Pairing of 11 active protons in the orbits above ²⁰⁸Pb: quasi-spin bounds

Above a frozen core, the model keeps three levels (h9/2, f7/2, i13/2) at ε = 0, 0.9, 1.6 MeV, with room for 5, 4, 7 time-reversed pairs. Of the 11 protons, one in i13/2 stays unpaired (seniority 1), and its fixed energy 1.6 is left out. With p_j pairs in level j, and S₊ = Σ S_j₊ creating a pair in any state,
H = 1.8 p₂ + 3.2 p₃ − G S₊S₋, G = 0.3 MeV.
Bound the lowest energy E in this sector.

Bounds are rounded outwards (lower ones down, upper ones up), and the terms that go into them to the safe side. Gaps come from the printed numbers, unless stated otherwise.

Blocking leaves Ω = 5, 4, 6 places for 5 pairs. The levels are quasi-spins 5/2, 2, 3, with S_j₊S_j₋ = p_j(Ω_j − p_j + 1). The Fermi sea p = (5, 0, 0) gives E ≤ 0 − 0.3·(5·1) = −1.5. The total quasi-spin is ≤ 15/2, so its Casimir gives S₊S₋ ≤ 5·11 = 55 and E ≥ 0 − 0.3·55 = −16.5. The state φ that attains 55 fills each level to 1/3, and has energy (1/3)·26.4 − 16.5 ≤ −7.70.

Schur complement. The state φ draws 5 of 15 places without replacement, so its energy variance is (5·10/14)·[74.4/15 − (26.4/15)²] ≤ 6.652. Orthogonal to φ the quasi-spin is ≤ 13/2, so S₊S₋ ≤ 4·10 and H ≥ 0 − 0.3·40 = −12. The lower root of (−7.7 − E)(−12 − E) = 6.652 gives E ≥ −13.21.

Cauchy–Schwarz. With weights w = 0.4, 0.27, 0.33 of sum 1, S₊S₋ ≤ Σ S_j₊S_j₋/w_j, so H ≥ Σ f_j(p_j) with convex f_j:
f₁ = −(0.3/0.4) p(6 − p), increments −3.75, −2.25, −0.75, 0.75, 2.25
f₂ = 1.8 p − (0.3/0.27) p(5 − p), increments −2.64, −0.42, 1.80, 4.02
f₃ = 3.2 p − (0.3/0.33) p(7 − p), increments −2.25, −0.44, 1.38, 3.20, 5.02, 6.84
The 5 smallest increments end at −0.75 (next: −0.44) and give p = (3, 1, 1), so E ≥ −6.75 − 2.645 − 2.255 ≥ −11.65.

Barta. No off-diagonal element of H is positive, so E is at least the least local energy Hψ/ψ of any ψ > 0. With the amplitude Π x_j^p_j on each placement of the 5 pairs, Hψ/ψ = Σ 2ε_j p_j − G[5 + (Σ p_j/x_j)(Σ (Ω_j − p_j) x_j)]. For x = 1, 0.634, 0.496, the five lowest of the 20 fillings p and the highest are
(0, 0, 5): 16 − 0.3·(5 + 10.081·8.032) ≥ −9.80
(0, 4, 1): 10.4 − 0.3·(5 + 8.326·7.48) ≥ −9.79
(5, 0, 0): 0 − 0.3·(5 + 5·5.512) ≥ −9.77
(0, 1, 4): 14.6 − 0.3·(5 + 9.642·7.894) ≥ −9.74
(0, 3, 2): 11.8 − 0.3·(5 + 8.7642·7.618) ≥ −9.73
(3, 0, 2): 6.4 − 0.3·(5 + 7.033·6.52) ≥ −8.86
So E ≥ −9.80.

Two-level pieces. Write H as a sum of two pieces, each with one step of the spectrum and a share of G, so that E is at least the sum of their minima. With q pairs above level k, a piece is tridiagonal in q, for two quasi-spins that Perron–Frobenius makes maximal.
k | piece | quasi-spins | q | lowest ≥
1 | 1.8 q − 0.18 S₊S₋ | 5/2, 5 | 0 to 5 | −4.920
2 | 1.4 q − 0.12 S₊S₋ | 9/2, 3 | 0 to 5 | −4.652
Piece 1 has diagonal (−0.9, −1.44, −1.26, −0.36, 1.26, 3.6) and off-diagonal −0.18·(√50, 12, √216, √224, √150). Shifted by 4.920, its pivots are 4.02, 3.08, 2.14, 1.30, 0.577, 0.10 > 0.
Piece 2 has diagonal (−3, −2.2, −0.92, 0.84, 3.08, 5.8) and off-diagonal −0.12·(√150, √240, √252, √192, √90). Shifted by 4.652, its pivots are 1.65, 1.14, 0.712, 0.398, 0.780, 8.8 > 0.
Summing both, E ≥ −9.572.

The projected BCS state (S₁₊ + 0.65 S₂₊ + 0.48 S₃₊)⁵|blocked⟩/5! has a squared norm of about 102, the t⁵ coefficient of (1 + t)⁵ (1 + 0.4225 t)⁴ (1 + 0.2304 t)⁶. It has ⟨p⟩ ≈ 2.65, 1.22, 1.13 and, from unrounded values, Σ 2ε_j⟨p_j⟩ ≤ 5.814 and ⟨S₊S₋⟩ ≥ 50.02674, so E ≤ 5.814 − 0.3·50.02674 ≤ −9.1940. Barta's least and greatest local energies Hψ/ψ for a converged ψ > 0 (20 components, 10 ms) give −9.1965 ≤ E ≤ −9.1964, with ⟨p⟩ ≈ 2.65, 1.21, 1.13. That upper bound is a gain of 7.6964 MeV on the sea, of which this projected state misses 0.031%.

The column G = 0.3 gives the gap from each lower bound above to −9.1964, as a share of that gain. The other two use their own gains, and retuned, unrounded bounds.
method | G = 0.075 | G = 0.3 | G = 1.2 | time
Casimir | 1760% | 95% | 16% | <1 ms
Schur | 1592% | 52% | 0.59% | <1 ms
Cauchy–Schwarz | 7.3% | 32% | 21% | 30 ms
Barta | 212% | 7.8% | 0.28% | 20 ms
two-level pieces | 80% | 4.9% | 0.19% | 8 ms